The spinless Salpeter equation for a particle of mass 1 in the soft-core Coulomb potential

In the continuum in three dimensions (ħ = c = 1), H = √(p² + 1) + V(r), with V = −0.4/√(r² + 1). Bound the lowest level E for ℓ = 0, 1 and 3. Gaps are relative to the binding energy below 1.

Bounds are rounded outwards (lower ones down, upper ones up); those from the best φ have an extra margin of 10⁻⁸. Gaps and other percentages come from the printed numbers.

Two local substitutes for the root give lower bounds. One is Herbst's inequality, which in the sector ℓ is |p| ≥ C/r with C = 2Γ(ℓ/2 + 1)²/Γ(ℓ/2 + ½)². It's applied after √(p² + 1) ≥ s|p| + √(1 − s²) for any s in [0, 1]. The other uses that the square root is operator monotone: for any φ(r), 1 + p² ≥ M = 1 + φ′ + (2ℓ + 2)φ/r − φ², so H ≥ V + √M if M ≥ 0. From above, the root lies below each tangent (1 + p² + μ²)/(2μ), which gives a Schrödinger operator, and Ritz's method can take it exactly in momentum space. All bounds are proved in interval arithmetic. Brackets show the gap to the best bound on the other side.

For ℓ = 0, where the binding energy is about 0.0636 (uncertified):
- With C = 2/π and s = 0.38, V + 0.38C/r ≥ −0.06081, with its minimum at r ≈ 1.6, and the mass adds about 0.92499, so E ≥ 0.8641 (114%).
- φ = 0.34r/√(1 + r²) gives M = 1 + 1.02/√(1 + r²) − 0.1156r²/(1 + r²) − 0.34r²/(1 + r²)^(3/2) and E ≥ 0.9326 (6.0%), tightest at r ≈ 3.2.
- φ = 0.19r/√(1 + r²) + 0.1522r/√(4 + r²) gives M = 1 + 0.57/√(1 + r²) + 0.4566/√(4 + r²) − 0.0361r²/(1 + r²) − 0.057836r²/√(4 + 5r² + r⁴) − 0.02316484r²/(4 + r²) − 0.19r²/(1 + r²)^(3/2) − 0.1522r²/(4 + r²)^(3/2) and E ≥ 0.93594 (0.77%), tightest at r ≈ 0.98 and 4.5.
- The best φ solves a Klein–Gordon problem: a validated node count shows 1 + p² ≥ max(0.93628 − V, 0)², so E ≥ 0.93628 (0.24%).
- The nonrelativistic tangent μ = 1 adds 1 to the level of p²/2 + V, at most −0.060939, so E ≤ 0.93907 (4.4%).
- The tangent μ = 1.047 adds about 1.001055 to the level of p²/2.094 + V, at most −0.063012, so E ≤ 0.93805 (2.8%).
- The radial function e^(−0.32r) has ⟨V⟩ ≈ −0.110925 and ⟨p²⟩ = 0.1024, so Jensen's inequality would put its kinetic term below 1.049953. Its momentum density, ∝ p²/(p² + 0.1024)⁴, gives about 1.047601, so E ≤ 0.93668 (0.63%).
- Polynomials of 4, 6 and 8 terms times e^(−0.6r) give E ≤ 0.9364648, 0.9364302 and 0.9364297 (1.6 s).
So 0.93628 ≤ E ≤ 0.9364297, a gap of 0.24%. The last Ritz step gained 0.33% of that.

For ℓ = 1, where the binding energy is about 0.0199 (uncertified):
- With C = π/2 and s = 0.25, V + 0.25C/r ≥ −0.00054, with its minimum at r ≈ 9.0, and the mass adds about 0.96825, so E ≥ 0.9677 (62%).
- φ = 0.1999 gives M = 0.7996/r + 0.96003999 and E ≥ 0.97981 (1.2%), tightest at r ≈ 5.2 and ∞.
- φ = 0.198 + 0.052r/(100 + r²) gives M = 0.792/r + 0.960796 + 0.26/(100 + r²) − 0.020592r/(100 + r²) − 0.106704r²/(100 + r²)² and E ≥ 0.979979 (0.39%), tightest at r ≈ 5.3 and 16.
- The best φ gives E ≥ 0.9800506 (0.031%).
- The nonrelativistic tangent μ = 1 adds 1 to the level of p²/2 + V, at most −0.01955183, so E ≤ 0.9804482 (2.0%).
- The tangent μ = 1.019 adds about 1.00017713 to the level of p²/2.038 + V, at most −0.01990799, so E ≤ 0.9802692 (1.1%).
- The radial function r e^(−0.2r) has ⟨V⟩ ≈ −0.03952293 and ⟨p²⟩ = 0.04, so Jensen's inequality would put its kinetic term below 1.01980391. Its momentum density, ∝ p⁴/(p² + 0.04)⁶, gives about 1.01958111, so E ≤ 0.9800582 (0.038%).
- Polynomials of 4, 6 and 8 terms times r e^(−0.3r) give E ≤ 0.980062057, 0.980056832 and 0.980056802 (1.6 s).
So 0.9800506 ≤ E ≤ 0.980056802, a gap of 0.031%. The last Ritz step gained 0.48% of that.

For ℓ = 3, where the binding energy is about 0.00501 (uncertified):
- With C = 9π/8 and s = 0.12, V + 0.12C/r ≥ 0, with its minimum at r → ∞, and the mass adds about 0.992774, so E ≥ 0.99277 (44%).
- φ = 0.1014 gives M = 0.8112/r + 0.98971804 and E ≥ 0.99484 (2.9%), tightest at r ≈ 5.3 and ∞.
- φ = 0.100008 + 0.02239/(5 + r) gives M = 0.800064/r + 0.989998399936 + 0.17912/(r(5 + r)) − 0.00447835824/(5 + r) − 0.0228913121/(5 + r)² and E ≥ 0.994985052 (0.0014%), tightest at r ≈ 44.
- The best φ gives E ≥ 0.994985092 (0.00057%).
- The nonrelativistic tangent μ = 1 adds 1 to the level of p²/2 + V, at most −0.0049952570, so E ≤ 0.995004743 (0.39%).
- The tangent μ = 1.005 adds about 1.0000124378 to the level of p²/2.01 + V, at most −0.0050201850, so E ≤ 0.994992253 (0.14%).
- The radial function r³ e^(−0.1r) has ⟨V⟩ ≈ −0.0099952452 and ⟨p²⟩ = 0.01, so Jensen's inequality would put its kinetic term below 1.0049875622. Its momentum density, ∝ p⁸/(p² + 0.01)¹⁰, gives about 1.0049806051, so E ≤ 0.994985360 (0.0053%).
- Polynomials of 4, 6 and 8 terms times r³ e^(−0.1r) give E ≤ 0.99498512443, 0.99498512113 and 0.99498512052 (1.5 s).
So 0.994985092 ≤ E ≤ 0.99498512052, a gap of 0.00057%. The last Ritz step gained 2.1% of that.

The step from ℓ = 0 to ℓ = 1 is therefore between 0.04362 and 0.04378.